A wire network of eight cells at flux 1/4 per square

· · · · 1
2 3 4 5 6
7 3 4 4 ·
8 3 4 · ·

Equal digits mark the unit squares of one cell, and thin wires follow the cells' outlines. With f = 1/4 flux quanta per square, bound the lowest eigenvalue λ of (−i d/ds − a)², where a is the vector potential along a wire and junctions are Kirchhoff. In a superconductor, λ sets the Little–Parks shift of Tc.

Bounds are rounded outwards (lower ones down, upper ones up). Percentages come from the printed bounds.

From the picture's lower left corner, the junctions are at A(1, 3), B(2, 3), C(3, 3), D(4, 3), E(5, 3), F(0, 2), G(1, 2), H(4, 2), I(0, 1), J(1, 1), K(1, 0), L(2, 0). A ring of length P whose flux is δ from an integer costs at least (2πδ/P)². Share out each wire's kinetic energy among rings:

cells enclosed | wires | P | flux | level | share | share×level ≥
3 | AB AG BL GJ JK KL | 8 | 3/4 | π²/256 | 1/4 | 0.0096
1, 6 | DE′ DH EH | 6 | 1/2 | π²/36 | 1/4 | 0.0685
2, 7 | AF AG FI GJ IJ | 6 | 1/2 | π²/36 | 1/4 | 0.0685
5, 6 | CD CH DE EH | 6 | 1/2 | π²/36 | 1/4 | 0.0685
7, 8 | FG FI GJ IK JK | 6 | 1/2 | π²/36 | 1/4 | 0.0685
4, 5, 6 | BC BL CD DE EH HL | 12 | 3/2 | π²/144 | 1/2 | 0.0342
2, 3, 7, 8 | AB AF BL FI IK KL | 10 | 3/2 | π²/100 | 1/4 | 0.0246
2, 3, 4, 5, 8 | AB AF BC CD DH FG GJ HL IJ IK KL | 16 | 5/2 | π²/256 | 1/4 | 0.0096
2, 3, 4, 7, 8 | AB AF BC CH FI HL IK KL | 14 | 5/2 | π²/196 | 1/4 | 0.0125

No wire's shares may exceed 1 in all, and each wire collects share×level from every ring through it. The phase θ is for later.

wire | cells beside it | ℓ | θ = 2πf∫x dy | share used | cost per probability
AB | 3 | 1 | 0 | 1 | 0.0096 + 0.0246 + 0.0096 + 0.0125 = 0.0563
AF | 2 | 2 | 0 | 1 | 0.0685 + 0.0246 + 0.0096 + 0.0125 = 0.1152
AG | 2, 3 | 1 | −π/2 | 1/2 | 0.0096 + 0.0685 = 0.0781
BC | 4 | 1 | 0 | 1 | 0.0342 + 0.0096 + 0.0125 = 0.0563
BL | 3, 4 | 3 | −3π | 1 | 0.0096 + 0.0342 + 0.0246 = 0.0684
CD | 5 | 1 | 0 | 1 | 0.0685 + 0.0342 + 0.0096 = 0.1123
CH | 4, 5 | 2 | −3π/2 | 1/2 | 0.0685 + 0.0125 = 0.0810
DE | 1, 6 | 1 | 0 | 3/4 | 0.0685 + 0.0342 = 0.1027
DE′ | 1 | 3 | −π/2 | 1/4 | 0.0685
DH | 5, 6 | 1 | −2π | 1/2 | 0.0685 + 0.0096 = 0.0781
EH | 6 | 2 | −5π/2 | 1 | 0.0685 + 0.0685 + 0.0342 = 0.1712
FG | 2, 7 | 1 | 0 | 1/2 | 0.0685 + 0.0096 = 0.0781
FI | 7 | 1 | 0 | 1 | 0.0685 + 0.0685 + 0.0246 + 0.0125 = 0.1741
GJ | 3, 7 | 1 | −π/2 | 1 | 0.0096 + 0.0685 + 0.0685 + 0.0096 = 0.1562
HL | 4 | 4 | −7π/2 | 1 | 0.0342 + 0.0096 + 0.0125 = 0.0563
IJ | 7, 8 | 1 | 0 | 1/2 | 0.0685 + 0.0096 = 0.0781
IK | 8 | 2 | 0 | 1 | 0.0685 + 0.0246 + 0.0096 + 0.0125 = 0.1152
JK | 3, 8 | 1 | −π/2 | 1/2 | 0.0096 + 0.0685 = 0.0781
KL | 3 | 1 | 0 | 1 | 0.0096 + 0.0246 + 0.0096 + 0.0125 = 0.0563

The cheapest wire bounds the whole, so λ ≥ 0.0563, set by AB, BC, HL and KL. From above, London's trial state has constant modulus. If its phase winds (0, 0, 1, 1, 0, 0, 0, 0) times around the cells, its loop currents 2πj obey Kirchhoff's equations, with lengths as resistances and winding − flux as the source:

4j₁ − j₆ = −1/4
4j₂ − j₃ − j₇ = −1/4
−j₂ + 8j₃ − 3j₄ − j₇ − j₈ = 1 − 3/4
−3j₃ + 10j₄ − 2j₅ = 1 − 1
−2j₄ + 4j₅ − j₆ = −1/4
−j₁ − j₅ + 4j₆ = −1/4
−j₂ − j₃ + 4j₇ − j₈ = −1/4
−j₃ − j₇ + 4j₈ = −1/4

Thus j ≈ (−0.0902, −0.0951, −0.0164, −0.0255, −0.1029, −0.1108, −0.1142, −0.0951), and Σj×(right side) ≈ 0.1480. Times 4π², over the total length 30, this gives λ ≤ 0.1948. The windings (0, 0, 1, 1, 0, 1, 0, 0) give the next-lowest value, 0.2827.

Solving on each wire gives an exact count. The levels below k² number Σ⌊kℓ/π⌋ plus the negative pivots of the Hermitian matrix with diagonal Σ cot kℓ and off-diagonals −Σexp(iθ)/sin kℓ.

Here every kℓ is below π, so only the pivots count.

k | pivots, A to L | count
0.3695 | 6.26, 4.44, 4.53, 6.55, 2.82, 5.76, 4.52, 2.54, 4.48, 4.50, 4.24, 0.0020 | 0
0.3696 | 6.26, 4.44, 4.53, 6.55, 2.82, 5.76, 4.52, 2.54, 4.48, 4.50, 4.23, −0.00020 | 1

The count gives 0.136530 ≤ λ ≤ 0.136605. The rings reach 41% of that upper bound, and London's exceeds it by 43%.

The three methods at this and other fields:

flux f | rings' bound, best shares | λ | London's bound | windings
1/20 | 0.0143 | 0.0329 to 0.0330 | 0.0342 | (0, 0, 0, 0, 0, 0, 0, 0)
1/10 | 0.0348 | 0.0673 to 0.0674 | 0.0839 | (0, 0, 0, 1, 0, 0, 0, 0)
1/5 | 0.0385 | 0.108 to 0.109 | 0.129 | (0, 0, 1, 1, 0, 0, 0, 0)
1/4 | 0.0606 | 0.136530 to 0.136605 | 0.195 | (0, 0, 1, 1, 0, 0, 0, 0)
3/10 | 0.0678 | 0.164 to 0.165 | 0.322 | (0, 0, 1, 2, 0, 0, 0, 0)
2/5 | 0.0476 | 0.179 to 0.180 | 0.346 | (0, 0, 1, 2, 0, 1, 1, 0)
1/2 | 0.0869 | 0.179 to 0.180 | 0.402 | (0, 0, 2, 2, 0, 1, 1, 0)